A sum of squares for a p-wave superconductor on an infinite chain of period two

The c are fermion operators, and n = c†c. The number of particles is free. H is the sum of h over all shifts of the site numbers by multiples of 2. Enclose the ground-state energy per cell, e₀, for
  (a) h = 2n₁ + (c₂c₁ + c₃c₂ − 3c†₁c₂ − 3c†₂c₃ + h.c.)
  (b) h = (2c₂c₁ + c₃c₂ − c†₁c₂ − 2c†₂c₃ + h.c.)

Bounds are rounded outwards (lower ones down, upper ones up). Percentages come from the rounded numbers as printed.

(a) The aim is to write the energy as a constant plus squares A†A, whose means cannot be negative. H is unchanged by complex conjugation and shifts. Average the ground state over the group that these generate, and write ≃ between operators that then have equal means. Then h ≃ 2n₁ + 2c₂c₁ + 2c₃c₂ − 6c†₁c₂ − 6c†₂c₃. Take
  A₁ = c₂ − 2c†₁ + 3c†₃ + 5c†₄ + 3c†₅
    A₁†A₁ = 47 − 4n₁ + n₂ − 9n₃ − 25n₄ − 9n₅ + (2c₂c₁ + 3c₃c₂ + 5c₄c₂ + 3c₅c₂ + 6c†₁c₃ + 10c†₁c₄ + 6c†₁c₅ − 15c†₃c₄ − 9c†₃c₅ − 15c†₄c₅ + h.c.) ≃ 47 − 22n₁ − 24n₂ + 4c₂c₁ + 6c₃c₂ + 10c₄c₂ + 6c₅c₂ − 30c†₁c₂ − 6c†₁c₃ + 20c†₁c₄ + 12c†₁c₅ − 30c†₂c₃
  A₂ = 4c₂ − 4c₃ + 2c†₁ + 7c†₂ + 6c†₃ + 3c†₄
    A₂†A₂ = 98 − 4n₁ − 33n₂ − 20n₃ − 9n₄ − (8c₂c₁ − 8c₃c₁ − 52c₃c₂ − 12c₄c₂ + 12c₄c₃ + 14c†₁c₂ + 12c†₁c₃ + 6c†₁c₄ + 58c†₂c₃ + 21c†₂c₄ + 18c†₃c₄ + h.c.) ≃ 98 − 24n₁ − 42n₂ − 40c₂c₁ + 16c₃c₁ + 104c₃c₂ + 24c₄c₂ − 64c†₁c₂ − 24c†₁c₃ − 12c†₁c₄ − 116c†₂c₃ − 42c†₂c₄
  A₃ = 2c₁ − 3c₂ + 4c₄ − 5c₅ − 2c†₃
    A₃†A₃ = 4 + 4n₁ + 9n₂ − 4n₃ + 16n₄ + 25n₅ − (4c₃c₁ − 6c₃c₂ − 8c₄c₃ + 10c₅c₃ + 6c†₁c₂ − 8c†₁c₄ + 10c†₁c₅ + 12c†₂c₄ − 15c†₂c₅ + 20c†₄c₅ + h.c.) ≃ 4 + 25n₁ + 25n₂ + 16c₂c₁ − 28c₃c₁ + 12c₃c₂ − 12c†₁c₂ + 16c†₁c₄ − 20c†₁c₅ − 40c†₂c₃ − 24c†₂c₄ + 30c†₂c₅
  A₄ = 3c₂ − 8c₃ + 5c₄ − c₅ − 2c†₃ − 3c†₄
    A₄†A₄ = 13 + 9n₂ + 60n₃ + 16n₄ + n₅ − (6c₃c₂ + 9c₄c₂ − 34c₄c₃ + 2c₅c₃ + 3c₅c₄ + 24c†₂c₃ − 15c†₂c₄ + 3c†₂c₅ + 46c†₃c₄ − 8c†₃c₅ + 5c†₄c₅ + h.c.) ≃ 13 + 61n₁ + 25n₂ + 68c₂c₁ − 4c₃c₁ − 18c₃c₂ − 18c₄c₂ − 92c†₁c₂ + 16c†₁c₃ − 58c†₂c₃ + 30c†₂c₄ − 6c†₂c₅
Let W = A₁†A₁ + 3A₂†A₂ + A₃†A₃ + 5A₄†A₄, and compare it with the energy term by term:
operator | coefficient in W | in 120h
c†₁c₂ | −30 + 3·(−64) − 12 + 5·(−92) = −694 | −720
c†₂c₃ | −30 + 3·(−116) − 40 + 5·(−58) = −708 | −720
c₂c₁ | 4 + 3·(−40) + 16 + 5·68 = 240 | 240
c₃c₂ | 6 + 3·104 + 12 + 5·(−18) = 240 | 240
n₁ | −22 + 3·(−24) + 25 + 5·61 = 236 | 240
n₂ | −24 + 3·(−42) + 25 + 5·25 = 0 | 0
c₄c₂ | 10 + 3·24 + 5·(−18) = −8 | 0
c₅c₂ | 6 | 0
c†₁c₃ | −6 + 3·(−24) + 5·16 = 2 | 0
c†₁c₄ | 20 + 3·(−12) + 16 = 0 | 0
c†₁c₅ | 12 − 20 = −8 | 0
c₃c₁ | 3·16 − 28 + 5·(−4) = 0 | 0
c†₂c₄ | 3·(−42) − 24 + 5·30 = 0 | 0
c†₂c₅ | 30 + 5·(−6) = 0 | 0
1 | 47 + 3·98 + 4 + 5·13 = 410 | 0
So 120h ≃ W − 410 + 4n₁ + 8c₄c₂ − 6c₅c₂ − 26c†₁c₂ − 2c†₁c₃ + 8c†₁c₅ − 12c†₂c₃. As ⟨W⟩ ≥ 0 and products of n's have means in [0, 1] and the other terms in [−½, ½], e₀ ≥ (−410 − 4 − 3 − 13 − 1 − 4 − 6)/120 = −3.675.

For an upper bound, take the state (unnormalized; a ket lists its sites' occupations, and its own creation operators stand in the order of those sites), repeated every four sites:
  2|0000⟩ − 3|1100⟩ − 6|1010⟩ − 4|1001⟩ − 4|0110⟩ − 3|0101⟩ − 2|0011⟩ + |1111⟩ on sites 2, 3, 4 and 5, with ⟨c†₂c₃⟩ = ⟨c†₄c₅⟩ = 36/95, ⟨c₃c₂⟩ = −8/95, ⟨n₅⟩ = 6/19, ⟨c†₃c₄⟩ = 24/95, ⟨c₄c₃⟩ = −12/95, ⟨c₅c₄⟩ = −7/95, ⟨n₃⟩ = 7/19
The blocks are created one after another. Between two of them, hopping and pairing have mean 0, and densities are independent. For two cells, this gives −12·(36/95) − 6·(24/95) = −576/95 from the hopping, 2·(−8/95) + 2·(−12/95) + 2·(−7/95) = −54/95 from the pairing and 2·(6/19) + 2·(7/19) = 26/19 from the site terms. So per cell ⟨h⟩ = −50/19 ≤ −2.6315.

Hence −3.675 ≤ e₀ ≤ −2.6315, a gap of 31% of the energy that the trial state gains by hopping and pairing (3.316 per cell). A ring of 12 sites gives −3.383 (uncertified).

(b) Average as before. Then h ≃ 4c₂c₁ + 2c₃c₂ − 2c†₁c₂ − 4c†₂c₃. Take
  A₁ = c₂ − 3c₃ + 2c₄ − 2c†₃ − 3c†₄ − c†₅
    A₁†A₁ = 14 + n₂ + 5n₃ − 5n₄ − n₅ − (2c₃c₂ + 3c₄c₂ + c₅c₂ − 13c₄c₃ − 3c₅c₃ + 2c₅c₄ + 3c†₂c₃ − 2c†₂c₄ + 12c†₃c₄ + 2c†₃c₅ + 3c†₄c₅ + h.c.) ≃ 14 + 4n₁ − 4n₂ + 26c₂c₁ + 6c₃c₁ − 8c₃c₂ − 6c₄c₂ − 2c₅c₂ − 24c†₁c₂ − 4c†₁c₃ − 12c†₂c₃ + 4c†₂c₄
  A₂ = 4c₁ − 2c₃ − c₅ + 2c†₁ + 6c†₂ + 3c†₃
    A₂†A₂ = 49 + 12n₁ − 36n₂ − 5n₃ + n₅ + (24c₂c₁ + 16c₃c₁ + 2c₅c₁ + 12c₃c₂ + 6c₅c₂ + 3c₅c₃ − 12c†₁c₂ − 14c†₁c₃ − 4c†₁c₅ − 18c†₂c₃ + 2c†₃c₅ + h.c.) ≃ 49 + 8n₁ − 36n₂ + 48c₂c₁ + 38c₃c₁ + 4c₅c₁ + 24c₃c₂ + 12c₅c₂ − 24c†₁c₂ − 24c†₁c₃ − 8c†₁c₅ − 36c†₂c₃
  A₃ = 2c₂ − 5c₄ + 2c₅ + 3c†₂ + 6c†₃ − 2c†₅
    A₃†A₃ = 49 − 5n₂ − 36n₃ + 25n₄ + (12c₃c₂ + 15c₄c₂ − 10c₅c₂ + 30c₄c₃ − 12c₅c₃ + 10c₅c₄ − 18c†₂c₃ − 10c†₂c₄ + 10c†₂c₅ + 12c†₃c₅ − 10c†₄c₅ + h.c.) ≃ 49 − 36n₁ + 20n₂ + 60c₂c₁ − 24c₃c₁ + 44c₃c₂ + 30c₄c₂ − 20c₅c₂ + 24c†₁c₃ − 56c†₂c₃ − 20c†₂c₄ + 20c†₂c₅
  A₄ = 9c₂ − 8c₃ − c₅ − 2c†₁ + 6c†₂ + 6c†₃ + 2c†₅
    A₄†A₄ = 80 − 4n₁ + 45n₂ + 28n₃ − 3n₅ + (18c₂c₁ − 16c₃c₁ − 2c₅c₁ + 102c₃c₂ + 24c₅c₂ − 10c₅c₃ + 12c†₁c₂ + 12c†₁c₃ + 4c†₁c₅ − 108c†₂c₃ − 21c†₂c₅ − 4c†₃c₅ + h.c.) ≃ 80 + 21n₁ + 45n₂ + 36c₂c₁ − 52c₃c₁ − 4c₅c₁ + 204c₃c₂ + 48c₅c₂ + 24c†₁c₂ + 16c†₁c₃ + 8c†₁c₅ − 216c†₂c₃ − 42c†₂c₅
Let W = 10A₁†A₁ + A₂†A₂ + 2A₃†A₃ + A₄†A₄:
operator | in W | in 120h
c†₁c₂ | 10·(−24) − 24 + 24 = −240 | −240
c†₂c₃ | 10·(−12) − 36 + 2·(−56) − 216 = −484 | −480
c₂c₁ | 10·26 + 48 + 2·60 + 36 = 464 | 480
c₃c₂ | 10·(−8) + 24 + 2·44 + 204 = 236 | 240
n₂ | 10·(−4) − 36 + 2·20 + 45 = 9 | 0
c†₂c₄ | 10·4 + 2·(−20) = 0 | 0
c₄c₂ | 10·(−6) + 2·30 = 0 | 0
c₅c₂ | 10·(−2) + 12 + 2·(−20) + 48 = 0 | 0
n₁ | 10·4 + 8 + 2·(−36) + 21 = −3 | 0
c₃c₁ | 10·6 + 38 + 2·(−24) − 52 = −2 | 0
c†₁c₃ | 10·(−4) − 24 + 2·24 + 16 = 0 | 0
c†₁c₅ | −8 + 8 = 0 | 0
c₅c₁ | 4 − 4 = 0 | 0
c†₂c₅ | 2·20 − 42 = −2 | 0
1 | 10·14 + 49 + 2·49 + 80 = 367 | 0
So 120h ≃ W − 367 + 3n₁ − 9n₂ + 16c₂c₁ + 2c₃c₁ + 4c₃c₂ + 4c†₂c₃ + 2c†₂c₅. Thus e₀ ≥ (−367 − 9 − 8 − 1 − 2 − 2 − 1)/120 = −13/4 = −3.25.

For an upper bound, take the state, repeated every four sites:
  4|0000⟩ − 3|1100⟩ − 6|1010⟩ − 7|1001⟩ − 7|0110⟩ − 6|0101⟩ − 3|0011⟩ + 4|1111⟩ on sites 2, 3, 4 and 5, with ⟨c†₂c₃⟩ = ⟨c†₄c₅⟩ = 21/55, ⟨c₃c₂⟩ = ⟨c₅c₄⟩ = −6/55, ⟨c†₃c₄⟩ = 9/55, ⟨c₄c₃⟩ = −14/55
For two cells, this gives −8·(21/55) − 2·(9/55) = −186/55 from the hopping and 4·(−6/55) + 4·(−14/55) = −16/11 from the pairing. So per cell ⟨h⟩ = −133/55 ≤ −2.4181.

Hence −3.25 ≤ e₀ ≤ −2.4181, a gap of 34% of the energy that the trial state gains by hopping and pairing (2.418 per cell). A ring of 12 sites gives −3.084.